Weighted clusters for the spin-1/2 Heisenberg model in a field on the pendant-spin Cairo pentagonal lattice, J = (1, 1, 1, 1), h = 1

Spins 1/2 sit on the infinite Cairo pentagonal lattice with one extra site hanging from every site. Its 2D cell has twelve sites (A1, A2, B1 to B4, C1, C2, D1 to D4), and B3(1,0) is B3 shifted by (1,0) cells. Each cell's 16 bonds form four symmetry classes:
class 1, J₁ = 1: A1–B1, A1–B2, A1–B3(1,0), A1–B4, A2–B1(0,1), A2–B2(−1,1), A2–B3, A2–B4 (making a connected net)
class 2, J₂ = 1: B1–B3, B2–B4(0,−1) (making dimers)
class 3, J₃ = 1: A1–C1, A2–C2 (to the pendant sites, making dimers)
class 4, J₄ = 1: B1–D3, B2–D4, B3–D1, B4–D2 (to the pendant sites, making dimers)
H = Σ J Sᵢ·Sⱼ − h Σ Sᶻᵢ counts each bond once, with h = 1 and ħ = 1. Bound the ground-state energy per site, e.

Bounds are rounded outwards (lower ones down, upper ones up), and the levels in the term-by-term sum down. Unless stated otherwise, gaps and percentages come from the printed numbers.

Let c₁, c₂, c₃, c₄ be the means of ⟨S·S⟩ over each class and m(A), m(B), m(C), m(D) those of ⟨Sᶻ⟩ over each letter's sites. Then e = (2/3)c₁ + (1/6)c₂ + (1/6)c₃ + (1/3)c₄ − (1/6)m(A) − (1/3)m(B) − (1/6)m(C) − (1/3)m(D). Let each bond take the field 0.2 |J| from an A site, 0.25 |J| from a B site, |J| from a C site and |J| from a D site. One bond splits by its total Sᶻ, with levels −0.25 ± √0.250625, 0.025, 0.475 in class 1; −0.75, 0.25, 0, 0.5 in class 2; −0.25 ± √0.41, −0.35, 0.85 in class 3; −0.875, 0.375, −0.375, 0.875 in class 4. Term by term, e ≥ −(2/3) × 0.7507 − (1/6) × 0.75 − (1/6) × 0.8904 − (1/3) × 0.875 > −1.0656.

Any state bounds e from above. These repeat a unit along the given cell vectors, perhaps with commuting or disjoint gates on top, so that interval arithmetic can evaluate them on the infinite lattice.
optimized unit | repeated by | e ≤
24 unentangled spins | (1,1) (1,−1) | −0.4522
24 spins with 32 commuting gates exp(−iθSᶻSᶻ), one a bond, in local axes | (1,1) (1,−1) | −0.5285
two 12-site clusters | (1,1) (1,−1) | −0.5219
two 12-site clusters joined by four 4-site gates | (1,1) (1,−1) | −0.5423

For Anderson's cluster bound, spread one cell's total couplings, 8 for c₁, 2 for c₂, 2 for c₃, 4 for c₄, −2 for m(A), −4 for m(B), −2 for m(C) and −4 for m(D), over the matching terms in a cluster, to make an operator W. Averaged over its symmetry copies, ⟨W⟩ = 12e in the ground state, so e ≥ λ/12 for its lowest eigenvalue λ. The weights can be tuned, and other terms added with weights that cancel over equivalent places, since neither changes that average. These are five of 38 clusters tried with tuned weights, each the best trade-off of bound and simplicity in its size range, except IV, picked as a weaker contrast:
I, a class-1 bond with five of its seven neighbours: A1, B1, C1, D3, B3, B4, A2(0,−1)
II, a class-1 bond with six of its seven neighbours and one further site: A1, B1, C1, D3, B3, B2, B4, B3(1,0), A2
III, a class-1 bond with its seven neighbours and three further sites: A1, B1, C1, D3, B3, B2, B4, A2(0,−1), B3(1,0), B4(0,−1), A2, D1
IV, a class-2 bond with its six neighbours and four further sites: B1, B3, D1, D3, A1, A2, A1(−1,0), A2(0,−1), C1, C2, C1(−1,0), C2(0,−1)
V, B1 with its four neighbours and nine further sites: B1, B3, D3, D1, A1, A2(0,−1), B4, B2(−1,0), A2, A1(−1,0), B2, B4(0,−1), C1, C2(0,−1)

The table has certified lower bounds on e, with the number of free weights in brackets. The gap is from a row's best bound to the best trial state's energy, relative to that energy's magnitude, 0.5423.
cluster | sites | bonds by class | equal weights | tuned weights | added pair terms | added three-site terms | gap | seconds
I | 7 | 3+1+1+1 | −0.7822 | −0.6550 (5) | −0.6218 (17) | −0.6208 (37) | 14% | 0.4
II | 9 | 6+1+1+1 | −0.7551 | −0.6158 (10) | −0.6015 (38) | −0.5994 (114) | 11% | 2
III | 12 | 8+2+1+2 | −0.7038 | −0.5998 (17) | −0.5793 (93) | not run | 6.8% | 13
IV | 12 | 4+1+4+2 | −0.6520 | none free | −0.6075 (6) | −0.6061 (14) | 12% | 2
V | 14 | 10+2+2+2 | −0.6555 | −0.5905 (11) | −0.5829 (53) | not run | 7.5% | 27
On III, tuned weights close 64% of the gap from −0.7038 and added pair terms 13%. The 9 sites of II beat the 12 of IV by 0.0067.

Number the sites of II from 1 to 9. Each row's terms share its weight evenly.
for | terms | equal weight | mean in a ground state of that W | tuned weight
c₁ | 1–2 | 4/3 | 0.035 | 2.69
c₁ | 1–6 | 4/3 | −0.391 | 0.83
c₁ | 1–7 | 4/3 | −0.237 | 1.61
c₁ | 1–8 | 4/3 | −0.391 | 0.83
c₁ | 5–9 | 4/3 | −0.381 | 1.2
c₁ | 7–9 | 4/3 | −0.552 | 0.84
c₂ | 2–5 | 2 | −0.374 | 2
c₃ | 1–3 | 2 | −0.408 | 2
c₄ | 2–4 | 4 | −0.549 | 4
m(A) | 1 | −1 | −0.254 | −1.74
m(A) | 9 | −1 | −0.223 | −0.26
m(B) | 2 | −0.8 | −0.286 | −3.41
m(B) | 5 | −0.8 | 0.346 | −0.3
m(B) | 6 | −0.8 | 0.426 | −0.07
m(B) | 7 | −0.8 | 0.291 | −0.15
m(B) | 8 | −0.8 | 0.426 | −0.07
m(C) | 3 | −2 | 0.419 | −2
m(D) | 4 | −4 | 0.355 | −4
Equal weights let c₁ be −0.552 on 7–9 but 0.035 on the equivalent 1–2. Tuning gives these two terms the weights 0.84 and 2.7, and both means become −0.314 in a mixture of the tuned W's lowest states. For total Sᶻ = −1/2, 1/2, 3/2, 5/2, 7/2, W's lowest levels are −7.2907, −7.3902, −7.3929, −7.3628, −5.8032, and no other sector goes below the least of them. With these rounded weights, interval Cholesky factorization proves W ≥ −7.3930, so e ≥ −0.6161. The table's −0.6158 comes from a separate certificate, with the weights tuned to seven decimals.

That optimum still tells apart operators that the lattice makes equivalent. Added terms equalize the sets (a), (b) and (c) in turn, each the best of up to four tried, using nine of the 28 further free weights.
set | added terms | mean just before its turn | weight
(a) | SˣSˣ + SʸSʸ on 2–6 | 0.159 | 0.65
(a) | SˣSˣ + SʸSʸ on 2–7 | 0.076 | −0.17
(a) | SˣSˣ + SʸSʸ on 5–7 | −0.026 | −0.96
(a) | SˣSˣ + SʸSʸ on 6–8 | 0.201 | 0.39
(a) | SˣSˣ + SʸSʸ on 7–8 | 0.125 | 0.09
(b) | Sᶻ₂Sᶻ₆ | 0.058 | 0.5
(b) | Sᶻ₂Sᶻ₇ | 0.045 | −0.14
(b) | Sᶻ₅Sᶻ₇ | −0.029 | −0.78
(b) | Sᶻ₆Sᶻ₈ | 0.130 | 0.31
(b) | Sᶻ₇Sᶻ₈ | 0.101 | 0.11
(c) | Sᶻ₂Sᶻ₈ | 0.026 | −0.08
(c) | Sᶻ₆Sᶻ₇ | 0.149 | 0.08
The 18 earlier weights are now 3.07, 1.45, 1.57, 1.14, 0.59, 0.18, 2, 2, 4, −1.92, −0.08, −3.44, −0.22, −0.11, −0.1, −0.13, −2, −4. With this rounding, W ≥ −7.2546, so e ≥ −0.6046, a gain of 0.0115. With unrounded weights, the three steps bring 56%, 40% and 4% of the gain. The table's −0.6015 comes from a separate certificate, with all 38 free weights tuned to seven decimals.

The best lower bound is the table's entry for III with added pair terms, whose certificate isn't printed. So −0.5793 ≤ e ≤ −0.5423, which is 0.0901 to 0.1271 below the unentangled state's −0.4522. Diagonalizing 12 sites with periods (1,0) (0,1) gives an uncertified −0.5262, which the upper bound rules out for the infinite lattice.
uncertified mean | optimum of cluster III | best trial state | difference × coefficient in e
c₁ | −0.2824 | −0.2302 | 0.0348
c₂ | −0.3727 | −0.3649 | 0.0013
c₃ | −0.1823 | −0.2258 | −0.0073
c₄ | −0.1862 | −0.1873 | −0.0004
m(A) | 0.0226 | 0.0168 | 0.0010
m(B) | 0.0618 | 0.0698 | −0.0027
m(C) | 0.4355 | 0.4027 | 0.0055
m(D) | 0.4185 | 0.4043 | 0.0047
The last column adds up to 0.0369, which differs from cluster III's gap of 0.0370 owing to rounding.

Retuning cluster III, without added terms, at other values of h gives these bounds, beside some of its uncertified means:
h | e ≥ | m(A) | m(B) | m(C) | m(D)
0.25 | −0.4935 | 0.003 | 0.001 | 0.11 | 0.06
0.5 | −0.5111 | 0.02 | 0.001 | 0.26 | 0.17
0.75 | −0.5475 | 0.02 | 0.03 | 0.38 | 0.33
1.25 | −0.6609 | 0.03 | 0.10 | 0.45 | 0.44
1.5 | −0.7292 | 0.04 | 0.14 | 0.46 | 0.46
2 | −0.8823 | −0.04 | 0.26 | 0.47 | 0.48
Used as a trial state at another h, the original ground state has energy e + (−(1/6)m(A) − (1/3)m(B) − (1/6)m(C) − (1/3)m(D))(h − 1), which can't be below that row's bound. Since e ≤ −0.5423, h = 2 gives (1/6)m(A) + (1/3)m(B) + (1/6)m(C) + (1/3)m(D) ≤ (−0.8823 + 0.5423)/(−1) ≤ 0.340 and h = 0.25 gives (1/6)m(A) + (1/3)m(B) + (1/6)m(C) + (1/3)m(D) ≥ (−0.4935 + 0.5423)/0.75 ≥ 0.065.